The lowest band of an electron near a hard edge in a reversing magnetic field

H = −∂²/∂x² + (−i∂/∂y − A(x))² + V(x) acts in the continuum half-plane, with ψ = 0 at x = 0. The field B = A′ is −1 for 0 < x < 1, 0 for 1 < x < 3 and 1 for x > 3, and A(0) = 0. V is −0.5 for 0 < x < 1, and otherwise 0. Enclose E, the bottom of the spectrum.

Bounds are rounded outwards (lower ones down, upper ones up), and the least values of G and the parabolas' minima are rounded down. Gaps come from the printed numbers.

Here A = −x, −1 and x − 4 in turn. For ψ = e^(iky)f(x), the potential for f is (A − k)² + V, with lowest level E(k). The commutator of the two velocities gives H ≥ −B + V ≥ −1. Keeping some kinetic energy, H ≥ −0.84∂²/∂x² + 0.4B + V, a potential with steps −0.9, 0 and 0.4 whose spectrum starts above 0.299.

From above, take f = 5x − x² on 0 < x < 5, and 0 elsewhere.
x | ∫f² | ∫f′² | ∫Af² | ∫A²f²
0 to 1 | 181/30 | 49/3 | −53/12 | 73/21
1 to 3 | 976/15 | 14/3 | −976/15 | 976/15
3 to 5 | 496/15 | 62/3 | −68/5 | 1192/105
The best k is ⟨A⟩ ≈ −0.7976, with energy 0.4000 + 0.7670 − 0.6362 − 0.0290 (the last from V), so E ≤ 0.502.

At k = −0.9, for any continuous F, expanding ∫(f′ + Ff)² ≥ 0 bounds E(k) by the least of G = F′ − F² + (A + 0.9)² + V.
x | F | G | least
0 to 0.25 | −2 + 3.96x | 0.27 + 14.04x − 14.6816x² | 0.270
0.25 to 0.5 | −1.35 + 1.36x | −0.1525 + 1.872x − 0.8496x² | 0.262
0.5 to 0.75 | −1.19 + 1.04x | −0.0661 + 0.6752x − 0.0816x² | 0.251
0.75 to 1 | −1.1 + 0.92x | 0.02 + 0.224x + 0.1536x² | 0.274
1 to 1.25 | −0.46 + 0.28x | 0.0784 + 0.2576x − 0.0784x² | 0.257
1.25 to 1.5 | −0.46 + 0.28x | 0.0784 + 0.2576x − 0.0784x² | 0.277
1.5 to 1.75 | −0.4 + 0.24x | 0.09 + 0.192x − 0.0576x² | 0.248
1.75 to 2 | −0.4 + 0.24x | 0.09 + 0.192x − 0.0576x² | 0.243
2 to 2.25 | −0.48 + 0.28x | 0.0596 + 0.2688x − 0.0784x² | 0.267
2.25 to 2.5 | −0.48 + 0.28x | 0.0596 + 0.2688x − 0.0784x² | 0.241
2.5 to 2.75 | −0.58 + 0.32x | −0.0064 + 0.3712x − 0.1024x² | 0.240
2.75 to 3 | −0.8 + 0.4x | −0.23 + 0.64x − 0.16x² | 0.250
3 to 3.25 | −1.16 + 0.52x | 8.7844 − 4.9936x + 0.7296x² | 0.261
3.25 to 3.5 | −1.29 + 0.56x | 8.5059 − 4.7552x + 0.6864x² | 0.270
3.5 to 3.75 | −1.29 + 0.56x | 8.5059 − 4.7552x + 0.6864x² | 0.271
3.75 to 4 | −0.99 + 0.48x | 9.1099 − 5.2496x + 0.7696x² | 0.246
above 4 | −2.67 + 0.9x | 3.3811 − 1.394x + 0.19x² | 0.845
So E(−0.9) ≥ 0.240, against an uncertified estimate of 0.441. That is weaker than the commutator bound.

Outside −3.5 ≤ k ≤ 2.5, |A − k| ≥ 2.5 for 0 ≤ x ≤ 3. Any zero of A − k then has 2.5 magnetic lengths of uniform field on each side. Cut out with Neumann ends, that oscillator starts above 0.98|B|, and the potential is higher everywhere else, so E(k) ≥ 0.98. In between, E(k) − k² is a minimum of functions linear in k, so it's concave and lies above its chords. Fine step potentials bound E(k) at each node:
k | E(k) ≥ | parabola below E back to the last node (rounded) | its minimum
−3.5 | 7.005 | – | –
−0.9 | 0.440 | k² + 1.8750k + 1.3175 | 0.438 at −0.94
−0.7 | 0.460 | k² + 1.7000k + 1.1600 | 0.437 at −0.85
0 | 0.838 | k² + 1.2400k + 0.8380 | 0.453 at −0.62
1.2 | 0.998 | k² − 1.0667k + 0.8380 | 0.553 at 0.53
2.5 | 0.999 | k² − 3.699231k + 3.997077 | 0.575 at 1.85
The weakest stretch, −0.9 to −0.7, gives E ≥ 0.437.

Finite elements at k = −0.863 give E ≤ 0.439607. Adding nodes where the bound is weakest, with each E(k) bounded to five places:
nodes | weakest k | lower | gap/max abs(B) | seconds
2 | 5e-4 | −5.3 | 5.7 | 0.7
4 | −0.87 | 0.08 | 0.36 | 1
7 | −0.94 | 0.43931 | 3.0e-4 | 2
9 | −0.86 | 0.439573 | 3.4e-5 | 2
With 9 nodes, the parabolas stay above the unrounded upper bound outside [−0.87, −0.85], so any minimizing k lies there.

At k = −0.863, ⟨x⟩ ≈ 2.30, ⟨(A − k)²⟩ ≈ 0.0887 and E″ ≈ 1.7, and the regions hold 0.0728, 0.6993 and 0.2279 of the state (uncertified). The band dips at least 0.560 below the bulk Landau level 1.